A quantum Hall bilayer at total filling 1 of bilayer graphene's N = 2 Landau level, with Yukawa repulsion

Spin-polarized electrons, half in each of two infinite planes, are confined to bilayer graphene's N = 2 Landau level, at total filling ν = 1, with no tunnelling. Lengths are in magnetic lengths ℓ, and energies in e²/ℓ. The pair potential is v(r) = exp(−0.2r)/r, with transform v̂(k) = 2π/√(k² + 0.04). The level's form factor is F = 1 − (1/2)x + (1/16)x², with x = k². Between the layers it is v_o = v(√(r² + d²)), for separations d = 0.4, 1.5 and 5. We bound ε, the least interaction energy per particle less the uniform mean field, in this projected model.

Bounds are rounded outwards: lower ones and their terms down, and upper ones (the trial states' energies) up. Gaps and percentages come from the printed numbers.

A particle has on average aₘ ≥ 0 partners of relative angular momentum m in its own layer, and bₘ ≥ 0 in the other. The guiding centres Rⱼ have three nonnegative structure factors s = ⟨|Σⱼσⱼ exp(ik·Rⱼ)|²⟩/N, averaged over angles. In s₊, σ = 1 and the mean density's peak is removed; in s₋, σ = ±1 by layer; and in sₓ, σ flips the layer. With [f] = ∫s f exp(−x/2) dx, x = k² and Laguerre's Lₘ(x),

aₘ = 1 − 2(−1)ᵐ + ([Lₘ]₊ + [Lₘ]₋)/2, bₘ = 1 + ([Lₘ]₊ − [Lₘ]₋)/2, [Lₘ]ₓ = (−1)ᵐ(2 − bₘ).

The last relation holds because swapping a pair's labels is, by the statistics, swapping its positions. Likewise aₘ = 0 for even m. With U_± = F²(v̂ ± v̂_o)/(8π), ε = ε₀ + ([U₊]₊ + [U₋]₋)/2, where ε₀ = −½∫(U₊ + U₋) exp(−x/2) dx = −0.29306, rounded down. Since s ≥ 0, any W ≤ U has [W] ≤ [U], and any Y ≥ 0 has [Y] ≥ 0. A certificate is a W whose moment the constraints bound from below. Interval arithmetic proves each inequality for all x > 0.

d = 0.4.
W₊ = −0.00177L₀ − 0.000045L₁ + 0.00191L₂ + 0.00002L₃ + 0.00224L₄ − 0.000005L₅ + 0.00112L₆ + 0.00047L₇ = 0.00394 − 0.02278x + 0.04203x²/2 − 0.04778x³/6 + 0.035465x⁴/24 − 0.016585x⁵/120 + 0.00441x⁶/720 − 0.00047x⁷/5040 ≤ U₊
W₋ = −0.00172L₀ + 0.000045L₁ + 0.00194L₂ − 0.00002L₃ + 0.00226L₄ + 0.000005L₅ + 0.00092L₆ + 0.00048L₇ = 0.00391 − 0.02181x + 0.03937x²/2 − 0.04427x³/6 + 0.032885x⁴/24 − 0.015605x⁵/120 + 0.00428x⁶/720 − 0.00048x⁷/5040 ≤ U₋
Y = 0.00005L₀ − 0.00009L₁ + 0.00003L₂ + 0.00004L₃ + 0.00002L₄ − 0.00001L₅ − 0.00001L₆ − 0.00001L₇ = 0.00002 + 0.00001x − 0.00019x²/2 + 0.00053x³/6 − 0.00053x⁴/24 + 0.00028x⁵/120 − 0.00008x⁶/720 + 0.00001x⁷/5040 ≥ 0

x | 0.5 | 1 | 2 | 3.4 | 3.5 | 5.4 | 9.2 | 15
U₊ | 0.3481 | 0.1291 | 0.0171 | 0.0001 | 0.00005 | 0.0022 | 0.3045 | 4.468
W₊ | −0.0031 | −0.0044 | −0.0017 | 0.0001 | 0.00003 | 0.0011 | 0.0430 | 1.206
U₋ | 0.0508 | 0.0260 | 0.0048 | 0.00004 | 0.00002 | 0.0010 | 0.1653 | 2.905
W₋ | −0.0029 | −0.0043 | −0.0019 | 0.00002 | 1×10⁻⁶ | 0.0010 | 0.0424 | 1.259
Y | 0.00001 | 3×10⁻⁶ | 0.0001 | 0.0004 | 0.0004 | 0.0007 | 0.0001 | 0.0042

So [W₊]₊ + [W₋]₋ − [Y]ₓ = 0.01158 − 0.00788ν + 0.00019b₆ + 0.00095a₇, and ε ≥ −0.29306 + 0.00185 = −0.29121.

d = 1.5.
W₊ = −0.00175L₀ + 0.0021L₂ + 0.00245L₄ + 0.00115L₆ + 0.0006L₇ = 0.00455 − 0.0251x + 0.04665x²/2 − 0.0538x³/6 + 0.0407x⁴/24 − 0.0195x⁵/120 + 0.00535x⁶/720 − 0.0006x⁷/5040 ≤ U₊
W₋ = W₊ ≤ U₋

x | 0.5 | 1 | 2 | 3.4 | 5.3 | 9 | 15 | 24
U₊ | 0.2657 | 0.0944 | 0.0122 | 0.0001 | 0.0012 | 0.2052 | 3.698 | 31.89
W₊ | −0.0032 | −0.0047 | −0.0017 | 0.0001 | 0.0010 | 0.0417 | 1.365 | 31.59
U₋ | 0.1332 | 0.0608 | 0.0097 | 0.0001 | 0.0012 | 0.2008 | 3.676 | 31.85

So [W₊]₊ + [W₋]₋ = 0.0134 − 0.0091ν + 0.0012a₇, and ε ≥ −0.2931 + 0.0021 = −0.2910.

d = 5.
W₊ = −0.0017L₀ + 0.0021L₂ + 0.0024L₄ + 0.00115L₆ + 0.0006L₇ = 0.00455 − 0.0249x + 0.04635x²/2 − 0.0536x³/6 + 0.04065x⁴/24 − 0.0195x⁵/120 + 0.00535x⁶/720 − 0.0006x⁷/5040 ≤ U₊
W₋ = W₊ ≤ U₋

x | 0.5 | 1 | 2 | 3.4 | 5.3 | 6.5 | 10 | 15
U₊ | 0.2045 | 0.0780 | 0.0109 | 0.0001 | 0.0012 | 0.0149 | 0.3994 | 3.687
W₊ | −0.0031 | −0.0046 | −0.0017 | 0.00004 | 0.0012 | 0.0085 | 0.0673 | 1.341
U₋ | 0.1944 | 0.0771 | 0.0109 | 0.0001 | 0.0012 | 0.0149 | 0.3994 | 3.687

So [W₊]₊ + [W₋]₋ = 0.0134 − 0.0091ν + 0.0012a₇, and ε ≥ −0.2931 + 0.0021 = −0.2910.

Upper bounds come from Hartree–Fock states. In a coherent one every electron is in the layers' even superposition, and in a staggered one each layer has its own shifted copy of the pattern.

State | d = 0.4 | d = 1.5 | d = 5
coherent uniform occupation | −0.2564 | −0.208 | −0.161
staggered stripes | −0.2377 (period 4.8) | −0.236 (period 4.3) | −0.235 (period 4.3)
staggered triangular Wigner crystal | −0.2437 | −0.243 | −0.243
staggered square Wigner crystal | −0.2437 | −0.243 | −0.243
staggered square crystal of 2-particle bubbles | −0.2400 | −0.236 | −0.235

Optimized lower bounds follow, first from the pair constraints up to a given m, and last with one group of them left out.

Constraints | d = 0.4 | d = 1.5 | d = 5 | Time
s ≥ 0 alone | −0.2931 | −0.294 | −0.294 | –
m ≤ 1 | −0.2931 | −0.294 | −0.294 | 0.06 s
m ≤ 3 | −0.2931 | −0.294 | −0.294 | 0.09 s
m ≤ 5 | −0.2931 | −0.294 | −0.294 | 0.1 s
m ≤ 7 | −0.2912 | −0.291 | −0.291 | 0.2 s
m ≤ 11 | −0.2911 | −0.291 | −0.291 | 0.3 s
m ≤ 15 | −0.2911 | −0.291 | −0.291 | 0.6 s
m ≤ 19 | −0.2911 | −0.291 | −0.291 | 0.6 s
m ≤ 19 without the statistics' zeros | −0.2913 | −0.291 | −0.291 | –
m ≤ 18 without aₘ ≥ 0 | −0.2911 | −0.291 | −0.291 | –
m ≤ 19 without bₘ ≥ 0 | −0.2912 | −0.291 | −0.291 | –
m ≤ 19 without sₓ ≥ 0 | −0.2912 | −0.291 | −0.291 | –

With gaps relative to the best trial energy:
At d = 0.4, −0.2911 ≤ ε ≤ −0.2564 (14%).
At d = 1.5, −0.291 ≤ ε ≤ −0.243 (20%), so the coherent uniform state (Halperin's 111) isn't the ground state.
At d = 5, −0.291 ≤ ε ≤ −0.243 (20%), so the coherent uniform state (Halperin's 111) isn't the ground state.

The first amplitudes at the relaxations' optima are uncertified, and 0 means under 0.0005.

m | 0 | 1 | 2 | 3 | 4 | 5 | 6 | 7
pseudopotential Vₘ in a layer | 0.453 | 0.321 | 0.242 | 0.165 | 0.143 | 0.107 | 0.0874 | 0.0737
d = 0.4, Vₘ across | 0.370 | 0.274 | 0.210 | 0.158 | 0.129 | 0.104 | 0.0860 | 0.0729
d = 0.4, aₘ | 0 | 0.17 | 0 | 4.67 | 0 | 1.47 | 0 | 0
d = 0.4, bₘ | 0.78 | 1.90 | 0.08 | 0.64 | 1.21 | 2.38 | 0 | 1.70
d = 1.5, Vₘ across | 0.222 | 0.178 | 0.145 | 0.120 | 0.101 | 0.0860 | 0.0740 | 0.0645
d = 1.5, aₘ | 0 | 0.17 | 0 | 4.70 | 0 | 1.36 | 0 | 0
d = 1.5, bₘ | 0.70 | 2.15 | 0.01 | 0.35 | 1.31 | 2.05 | 1.00 | 1.19
d = 5, Vₘ across | 0.0575 | 0.0519 | 0.0471 | 0.0429 | 0.0392 | 0.0359 | 0.0330 | 0.0305
d = 5, aₘ | 0 | 0.17 | 0 | 4.70 | 0 | 1.36 | 0 | 0
d = 5, bₘ | 0.54 | 2.26 | 0.63 | 0.19 | 0.69 | 1.12 | 1.55 | 1.23